Two-sided bounds on the three lowest P° levels of charges −3, −2, +6 with masses 1, 1, ∞

Particles 1, 2 and 3 have charges −3, −2, +6 and masses 1, 1, ∞, and move in continuous space. With ħ = 1,
H = p₁²/2 + p₂²/2 − 18/r₁ − 12/r₂ + 6/r₁₂,
where r₁ and r₂ are measured from particle 3.
The P° sector has L = 1 and odd parity. Its continuum starts at E∞ = −162, the 1s energy of the pair (1, 3). Enclose its lowest levels E₁ ≤ E₂ ≤ E₃, relative to the binding energies Bₖ = E∞ − Eₖ.

Bounds and the final ranges are rounded outwards (lower ends down, upper ends up). Gaps, shortfalls and percentages in the text come from the printed numbers, unless stated otherwise.

Dropping the repulsion. Removing the positive term 6/r₁₂ lowers every level and leaves the hydrogenic energies −162/n₁² − 72/n₂², of which those with both particles above 1s lie in the continuum. So E₁ ≥ −180.000 (1s2p), E₂ ≥ −170.000 (1s3p), E₃ ≥ −166.500 (1s4p) and E₄ ≥ −164.880 (1s5p). Particle 1's orbital is named first. The radial functions begin 1s ∝ exp(−18r₁), 2p ∝ r₂ exp(−6r₂), 3p ∝ r₂(1 − 2r₂) exp(−4r₂), 4p ∝ r₂(1 − 3r₂ + 1.8r₂²) exp(−3r₂) and 5p ∝ r₂(1 − 3.6r₂ + 3.456r₂² − 0.9216r₂³) exp(−2.4r₂).

Bazley's projection. Part of the repulsion can be put back: summed over the lowest j of these states, Cauchy–Schwarz gives 1/r₁₂ ≥ Σ |m⟩(D⁻¹)ₘₙ⟨n| with Dₘₙ = ⟨m|r₁₂|n⟩. For 1s2p, 1s3p, 1s4p and 1s5p,
D ≈ [0.426, −0.145, −0.0604, −0.0364; −0.145, 1.05, −0.312, −0.128; −0.0604, −0.312, 1.92, −0.531; −0.0364, −0.128, −0.531, 3.04],
6D⁻¹ ≈ [15.1, 2.44, 0.997, 0.458; 2.44, 6.49, 1.28, 0.526; 0.997, 1.28, 3.55, 0.686; 0.458, 0.526, 0.686, 2.12],
whose diagonal keeps 85%, 82%, 79% and 74% of their mean repulsions 17.8, 7.94, 4.47 and 2.87. Adding such a matrix, unrounded, to the j energies and diagonalizing gives the bounds below, for some of the j tried. States left out keep their energies, and are named in brackets where they set a bound.
j | up to | E₁ ≥ | E₂ ≥ | E₃ ≥ | E₄ ≥
1 | 1s2p | −170.000 (1s3p) | −166.500 (1s4p) | −165.911 | −164.880 (1s5p)
2 | 1s3p | −166.739 | −166.500 (1s4p) | −164.880 (1s5p) | −164.000 (1s6p)
3 | 1s4p | −166.739 | −164.880 (1s5p) | −164.060 | −164.000 (1s6p)
4 | 1s5p | −166.738 | −164.074 | −164.000 (1s6p) | −163.470 (1s7p)
5 | 1s6p | −166.738 | −164.074 | −163.470 (1s7p) | −163.156
6 | 1s7p | −166.737 | −164.074 | −163.157 | −163.125 (1s8p)
7 | 1s8p | −166.737 | −164.074 | −163.157 | −162.889 (1s9p)
8 | 1s9p | −166.737 | −164.074 | −163.157 | −162.736
14 | 1s15p | −166.736 | −164.073 | −163.157 | −162.736

Temple and Lehmann. Take the bound on E₄ as ρ = −162.736. No level lies between E₃ and ρ, so (H − E₃)(H + 162.736) ≥ 0. Any ψ with ⟨H⟩ < −162.736 and variance σ² then gives E₃ ≥ ⟨H⟩ − σ²/(−162.736 − ⟨H⟩). Temple's bound uses the third Rayleigh–Ritz function, and Lehmann's the function that maximizes the right-hand side, among
ψ = [w₂P(Ω) + w₁P(Ω − 2)] exp(−18r₁ − 1.5r₂) + [w₂P(Ω − 1) + w₁P(Ω − 2)] exp(−18r₁ − 9.6r₂) + [w₂P(Ω − 2) + w₁P(Ω − 3)] exp(−23r₁ − 15r₂),
where wⱼ = xⱼ + iyⱼ, and each P(n) is any polynomial of degree n in r₁, r₂, r₁₂ (absent for n < 0). For φ = w₂ exp(−18r₁ − 1.5r₂), with θᵢ the angle at particle i,
Hφ/φ ≈ −163.125 − 9/r₂ + 6/r₁₂,
[H, r₁₂]φ/φ ≈ −3/r₁₂ + 18 cos θ₁ + 1.5 cos θ₂ + w₁/(w₂r₁₂),
so a factor 1 + 3r₁₂ cancels φ's pole at r₁₂ = 0. The table gives the Ritz upper bound, that function's variance, the two lower bounds, and the gap from Lehmann to Ritz.
Ω | terms | Ritz | σ² | Temple | Lehmann | gap/B₃ | seconds
1 | 5 | −143.1 | 1340 | – | – | – | 0.02
2 | 17 | −163.128 | 0.185 | −163.60 | −163.42 | 0.26 | 0.08
3 | 43 | −163.129 | 0.0182 | −163.176 | −163.158 | 0.026 | 0.2
4 | 89 | −163.1291 | 0.00194 | −163.1341 | −163.1322 | 0.0027 | 0.6
5 | 161 | −163.129149 | 2.23e-4 | −163.12972 | −163.12950 | 3.1e-4 | 2
6 | 265 | −163.129149 | 3.58e-5 | −163.129241 | −163.129200 | 4.5e-5 | 5
Up to Ω = 1 the Ritz value exceeds −162.736, so no lower bound is given. Interval arithmetic certifies −163.129200 ≤ E₃ ≤ −163.129149, and the upper bound gives the scale B₃ ≈ 1.129.

A certificate of 10 terms:
ψ = (1 − 1.53r₂ + 0.472r₂²) w₂ exp(−18r₁ − 1.5r₂) + (−9.21r₂² − 13.9r₁r₂ + 14r₂r₁₂ + 13.9r₁r₁₂ − 5.81r₁₂²) w₂ exp(−18r₁ − 9.6r₂) + (−2.48r₂ + 2.49r₁₂) w₂ exp(−23r₁ − 15r₂)
has ⟨H⟩ ≈ −163.133 and σ² ≈ 0.0470. Subtracting 0.0470/0.397 gives E₃ ≥ −163.26, which is 0.12 B₃ short of the upper bound. Refitting without each term in turn, with unrounded coefficients, multiplies the shortfall by 5.7, 6.4, 7.4, 1.5, 3.1, 2.1, 3.1, 1.8, 1.4, 1.7. With so few terms the bound is still weaker than Bazley's −163.157.

Uncertified moments of three trial functions for E₃, where a cusp is the mean logarithmic slope of ψ at contact:
function | Ritz, Ω = 2 | Lehmann, Ω = 2 | Ritz, Ω = 6
⟨r₁⟩ | 0.08334 | 0.08334 | 0.08334
⟨r₂⟩ | 3.834 | 3.945 | 3.818
⟨r₁₂⟩ | 3.835 | 3.946 | 3.819
⟨1/r₁₂⟩ | 0.3739 | 0.3153 | 0.3764
cusp in r₁ (Kato's value: −18) | −18.00 | −18.00 | −18.00

Level 2. The lower bound on E₃, rounded down, now serves as ρ = −163.13, with
ψ = [w₂P(Ω) + w₁P(Ω − 2)] exp(−18r₁ − 1.5r₂) + [w₂P(Ω − 1) + w₁P(Ω − 2)] exp(−18r₁ − 3.4r₂) + [w₂P(Ω − 2) + w₁P(Ω − 3)] exp(−23r₁ − 15r₂). Its first term has Hφ/φ ≈ −163.125 − 9/r₂ + 6/r₁₂.
Ω | terms | Ritz | σ² | Temple | Lehmann | gap/B₂ | seconds
1 | 5 | −163.96 | 2.52 | −167.0 | −164.33 | 0.18 | 0.02
2 | 17 | −164.0061 | 1.21 | −165.4 | −164.0139 | 0.0039 | 0.08
3 | 43 | −164.0089 | 0.3787 | −164.44 | −164.0116 | 0.0013 | 0.2
4 | 89 | −164.0095 | 0.0521 | −164.069 | −164.0115 | 0.0010 | 0.6
5 | 161 | −164.00957 | 0.00473 | −164.0150 | −164.0108 | 6.1e-4 | 2
6 | 265 | −164.009578 | 3.94e-4 | −164.01003 | −164.00980 | 1.1e-4 | 6
At Ω = 2, by the unrounded values, Lehmann gives up about 0.60 in ⟨H⟩ to cut σ² from 1.21 to 0.168. So −164.00980 ≤ E₂ ≤ −164.009578, and the upper bound gives the scale B₂ ≈ 2.010.

A certificate of 9 terms:
ψ = (1 − 1.21r₂ + 0.416r₂² + 0.000957r₂r₁₂ − 0.00325r₁r₂² + 0.00325r₁r₂r₁₂) w₂ exp(−18r₁ − 1.5r₂) + (−0.991 − 0.74r₂ − 0.0185r₂r₁₂) w₂ exp(−18r₁ − 3.4r₂)
has ⟨H⟩ ≈ −163.40543 and σ² ≈ 0.1675. Subtracting 0.1675/0.27543 gives E₂ ≥ −164.0136, which is 0.0020 B₂ short of the upper bound. Refitted without each term in turn, the shortfall grows by factors of 9.1, 18, 43, 1.5, 1.1, 1.1, 9.6, 3.4, 1.7.

Lehmann's bound on E₂ at Ω = 4, with other proved values of ρ, each rounded down, and its shortfall from the upper bound −164.009578:
level that ρ bounds, and how | ρ | E₂ ≥ | shortfall/B₂
E₃, Bazley, j = 4 | −164 | −166.5 | 1.2
E₃, Bazley, j = 14 | −163.157 | −164.035 | 0.013
E₃, as above | −163.13 | −164.0115 | 9.6e-4

Level 1. The lower bound on E₂, rounded down, now serves as ρ = −164.01, with
ψ = [w₂P(Ω) + w₁P(Ω − 2)] exp(−18r₁ − 5.1r₂) + [w₂P(Ω − 1) + w₁P(Ω − 2)] exp(−21r₁ − 21r₂). Its first term has Hφ/φ ≈ −175.005 − 1.8/r₂ + 6/r₁₂.
Ω | terms | Ritz | σ² | Temple | Lehmann | gap/B₁ | seconds
0 | 1 | −164.388 | 63.5 | −333 | −333 | 37 | 0.01
1 | 5 | −166.227 | 15.3 | −173.2 | −169.5 | 0.72 | 0.02
2 | 16 | −166.489 | 4.14 | −168.2 | −166.91 | 0.093 | 0.06
3 | 38 | −166.525 | 0.635 | −166.78 | −166.577 | 0.011 | 0.2
4 | 75 | −166.5294 | 0.0831 | −166.563 | −166.5341 | 0.0010 | 0.4
5 | 131 | −166.52978 | 0.00704 | −166.5326 | −166.53016 | 8.4e-5 | 1
6 | 210 | −166.529814 | 6.66e-4 | −166.53008 | −166.529849 | 7.7e-6 | 4
At Ω = 2, by the unrounded values, Lehmann gives up about 0.021 in ⟨H⟩ to cut σ² from 4.14 to 1.08. So −166.529849 ≤ E₁ ≤ −166.529814, and the upper bound gives the scale B₁ ≈ 4.530.

A certificate of 8 terms:
ψ = (1 + 2.5r₂ + 0.34r₁₂ − 7.3r₁r₂ + 7.3r₁r₁₂ + 6.9r₂³ + 8.7r₁r₂r₁₂ − 8.7r₁r₁₂²) w₂ exp(−18r₁ − 5.1r₂)
has ⟨H⟩ ≈ −166.484 and σ² ≈ 1.29. Subtracting 1.29/2.474 gives E₁ ≥ −167.01, which is 0.11 B₁ short of the upper bound. Refitted without each term in turn, the shortfall grows by factors of 3.9, 2.4, 1.4, 1.7, 1.7, 4.5, 1.4, 1.4. With so few terms the bound is still weaker than Bazley's −166.736.

Where the slack in E₁ is. By quadrature, each range of the larger distance holds these shares of the Ritz function's probability and variance:
max(r₁, r₂) | probability at Ω = 4 | σ² at Ω = 2 | σ² at Ω = 4
below 0.03 | < 0.1% | 7.2% | 17.3%
0.03 to 0.2 | 0.8% | 69.3% | 59.8%
0.2 to 0.8 | 52.4% | 16.9% | 15.7%
0.8 to 2 | 46.1% | 6.4% | 5.0%
above 2 | 0.7% | 0.2% | 2.2%

Bazley's slack. At j = 14, with an eigenvector of about 0.800 1s2p − 0.600 1s3p − 0.015 1s5p − 0.010 1s6p + …, the bound E₁ ≥ −166.736 falls short of the best upper bound by 0.046 B₁. By the unrounded bounds, adding the single state 2s2p recovers 1.1% of the shortfall, 2p2s 6.3%, 2s3p 0.014%, 2p3s 0.060%, 2p3d 6.4% and 3s2p 0.10%. These gains needn't add, and these states together recover 14%.

What follows. Far out, particle 2 feels −6/r, so B = 18/ν² defines an effective quantum number ν. The last 3 columns show how far each lower bound falls short of the best upper one, divided by that level's scale.
k | Bₖ | ν | no repulsion | Bazley | Lehmann
1 | 4.529814 to 4.529849 | 1.9933 to 1.9935 | 3.0 | 0.046 | 7.7e-6
2 | 2.009578 to 2.009800 | 2.9926 to 2.9929 | 3.0 | 0.032 | 1.1e-4
3 | 1.129149 to 1.129200 | 3.9925 to 3.9927 | 3.0 | 0.025 | 4.5e-5